A quantum dot of 19 unit cubes in three layers

Layer 1:
· A B ·
· C · ·
D E F ·

Layer 2:
· G H ·
· I J ·
K L M ·

Layer 3:
· · N ·
· O P ·
· Q R S

Layers are stacked along z, with x to the right and y up the page. Bound the lowest eigenvalue λ of the continuum −∇² in the union of A to S, with ψ = 0 on its surface. Is the seven-point finite-difference eigenvalue a bound here?

Bounds are rounded outwards (lower ones down, upper ones up). Gaps come from the printed bounds.

Enlarging the dot lowers λ, so the enclosing 4×3×3 box gives λ ≥ π²(1/16 + 1/9 + 1/9) ≥ 2.810. The ball of the same volume 19, with a radius just under 1.6554, lies lower too (Faber–Krahn), so λ ≥ π²/1.6554² ≥ 3.601. Along a wall-to-wall chord of length ℓ, the kinetic energy is at least π²/ℓ² per unit probability. Summed over the axis-parallel chords through a point, 1/ℓ² is 1/9 + 1/9 + 1/9 = 1/3 in E, L, M and R; 1/9 + 1/9 + 1/4 = 17/36 in H, I and Q; 1/9 + 1/4 + 1/4 = 11/18 in A, G, J, O and P; 1/9 + 1/9 + 1 = 11/9 in C, F and N; 1/9 + 1/4 + 1 = 49/36 in B, D and K; 1/9 + 1 + 1 = 19/9 in S. So λ ≥ π²/3 ≥ 3.289.

A plane section, which costs at least its own lowest level (certified separately), can replace two of the chords. Each cube then pays for its section and for the chord normal to it.

normal | sections and their lower bounds | a cheapest cube | λ ≥
x | ACEGILOQ 2.72; BFHJMNPR 3.40; DK 12.33; S 19.73 | E: 2.72 + π²/9 | 3.81
y | DEFKLMQRS 2.68; ABGHN, CIJOP 4.69 | E: 2.68 + π²/9 | 3.77
z | GHIJKLM 3.47; NOPQRS 4.47; ABCDEF 7.94 | H: 3.47 + π²/9 | 4.56

The inscribed 2×2×2 box IJLMOPQR gives λ ≤ 3π²/4 ≤ 7.403. A better trial state mixes the normalized ground states of four boxes, each extended by zero: u₁ on IJLMOPQR (2×2×2, level 7.403), u₂ on ACEGIL (1×3×2, level 13.44), u₃ on DEFKLM (3×1×2, level 13.44) and u₄ on GHIJLM (2×3×1, level 13.44). Where they overlap, (∫uᵢuⱼ, ∫∇uᵢ·∇uⱼ) is (0.154, 0.170) for u₁u₂ and u₁u₃; (0.486, 2.94) for u₁u₄; (0.256, 1.20) for u₂u₃; (0.360, 2.18) for u₂u₄; (0.174, 0.812) for u₃u₄. These are rounded to the safe side, and ψ = 10u₁ + 2u₂ + 2u₃ + u₄ has ∫ψ² ≥ 135.224 and ∫|∇ψ|² ≤ 955.228, so λ ≤ 7.065.

Hersch's method gives each shared face its own number p, and adds p∫ψ² over that face to the energy on one side and −p∫ψ² on the other, which changes nothing in total. Each cube then separates into intervals with these Robin coefficients at their ends (∞ at walls), and λ is at least the lowest cube's level. The table gives each interval's two coefficients and its ground state, with rounded constants and coordinates measured within the cube, and adds up the exact levels, each rounded down.

cube | x ends: ground state | y | z | level ≥
A | (∞, 1.2): sin(2.09x) | (0.1, ∞): sin(1.63(1−y)) | (∞, −1.4): sinh(1.14z) | 4.37 + 2.66 − 1.31 = 5.72
B | (−1.2, ∞): sinh(0.790(1−x)) | (∞, ∞): sin(πy) | (∞, −1.9): sinh(1.80z) | −0.63 + 9.86 − 3.24 = 5.99
C | (∞, ∞): sin(πx) | (−0.9, −0.1): cosh(1.15(1−y) − 0.087) | (∞, −1.8): sinh(1.68z) | 9.86 − 1.32 − 2.82 = 5.72
D | (∞, −2.1): sinh(2.03x) | (∞, ∞): sin(πy) | (∞, −1): z | −4.12 + 9.86 = 5.74
E | (2.1, 1.1): cos(1.55x − 0.93) | (∞, 0.9): sin(1.99y) | (∞, −1.2): sinh(0.790z) | 2.40 + 3.97 − 0.63 = 5.74
F | (−1.1, ∞): sinh(0.553(1−x)) | (∞, ∞): sin(πy) | (∞, −2): sinh(1.92z) | −0.31 + 9.86 − 3.67 = 5.88
G | (∞, −0.2): sin(1.43x) | (−1.3, ∞): sinh(0.978(1−y)) | (1.4, ∞): sin(2.15(1−z)) | 2.05 − 0.96 + 4.61 = 5.70
H | (0.2, ∞): sin(1.69(1−x)) | (−0.8, ∞): sin(0.759(1−y)) | (1.9, 1.1): cos(1.52z − 0.90) | 2.85 + 0.57 + 2.31 = 5.73
I | (∞, 0.4): sin(1.79x) | (−0.1, 1.3): cos(0.868y + 0.11) | (1.8, 0.6): cos(1.35z − 0.93) | 3.20 + 0.75 + 1.81 = 5.76
J | (−0.4, ∞): sin(1.26(1−x)) | (0, 0.8): cos(0.791y) | (∞, 0.6): sin(1.88z) | 1.59 + 0.62 + 3.53 = 5.74
K | (∞, −2.8): sinh(2.78x) | (∞, ∞): sin(πy) | (1, ∞): sin(2.03(1−z)) | −7.72 + 9.86 + 4.11 = 6.25
L | (2.8, 0.2): sin(1.29x + 0.43) | (∞, 0.1): sin(1.63y) | (1.2, 0.5): cos(1.19z − 0.79) | 1.66 + 2.66 + 1.41 = 5.73
M | (−0.2, ∞): sin(1.43(1−x)) | (∞, 0): sin(πy/2) | (2, 0.1): sin(1.14z + 0.52) | 2.05 + 2.46 + 1.29 = 5.80
N | (∞, ∞): sin(πx) | (−2, ∞): sinh(1.92(1−y)) | (−1.1, ∞): sinh(0.553(1−z)) | 9.86 − 3.67 − 0.31 = 5.88
O | (∞, −0.4): sin(1.26x) | (0.3, ∞): sin(1.74(1−y)) | (−0.6, ∞): sin(1.05(1−z)) | 1.59 + 3.03 + 1.10 = 5.72
P | (0.4, ∞): sin(1.79(1−x)) | (0.2, 2): sin(1.20(1−y) + 0.54) | (−0.6, ∞): sin(1.05(1−z)) | 3.20 + 1.43 + 1.10 = 5.73
Q | (∞, 0.1): sin(1.63x) | (∞, −0.3): sin(1.35y) | (−0.5, ∞): sin(1.17(1−z)) | 2.66 + 1.82 + 1.35 = 5.83
R | (−0.1, 3.7): sin(1.18(1−x) + 0.31) | (∞, −0.2): sin(1.43y) | (−0.1, ∞): sin(1.50(1−z)) | 1.38 + 2.05 + 2.26 = 5.69
S | (−3.7, ∞): sinh(3.70(1−x)) | (∞, ∞): sin(πy) | (∞, ∞): sin(πz) | −13.66 + 9.86 + 9.86 = 6.06

Hence λ ≥ 5.69, set by R, which beats the planes' 4.56. Subdividing tightens this. Each row below uses the optimal p on its grid for the lower bound, and Rayleigh–Ritz with piecewise triquadratic functions for the upper one. Graded parts grow as 1:3:5 from both ends.

parts per side | numbers p | functions | lower | upper | gap/upper | time
1 | 30 | 63 | 5.77 | 6.48 | 11% | 20 ms
2 equal | 348 | 823 | 5.96 | 6.35 | 6.1% | 80 ms
4 equal | 3216 | 8079 | 6.12 | 6.31 | 3.0% | 1.2 s
4 graded | 3216 | 8079 | 6.17 | 6.30 | 2.1% | 1.2 s
6 graded | 11340 | 29063 | 6.224 | 6.288 | 1.0% | 13 s

On a box, the seven-point Laplacian always underestimates λ. On this region it gives, in floating point:

spacing | inner points | eigenvalue | verdict
1/2 | 63 | 6.489 | too high
1/3 | 299 | 6.477 | too high
1/4 | 823 | 6.441 | too high
1/6 | 3191 | 6.390 | too high
1/8 | 8079 | 6.362 | too high

So it is not a lower bound here.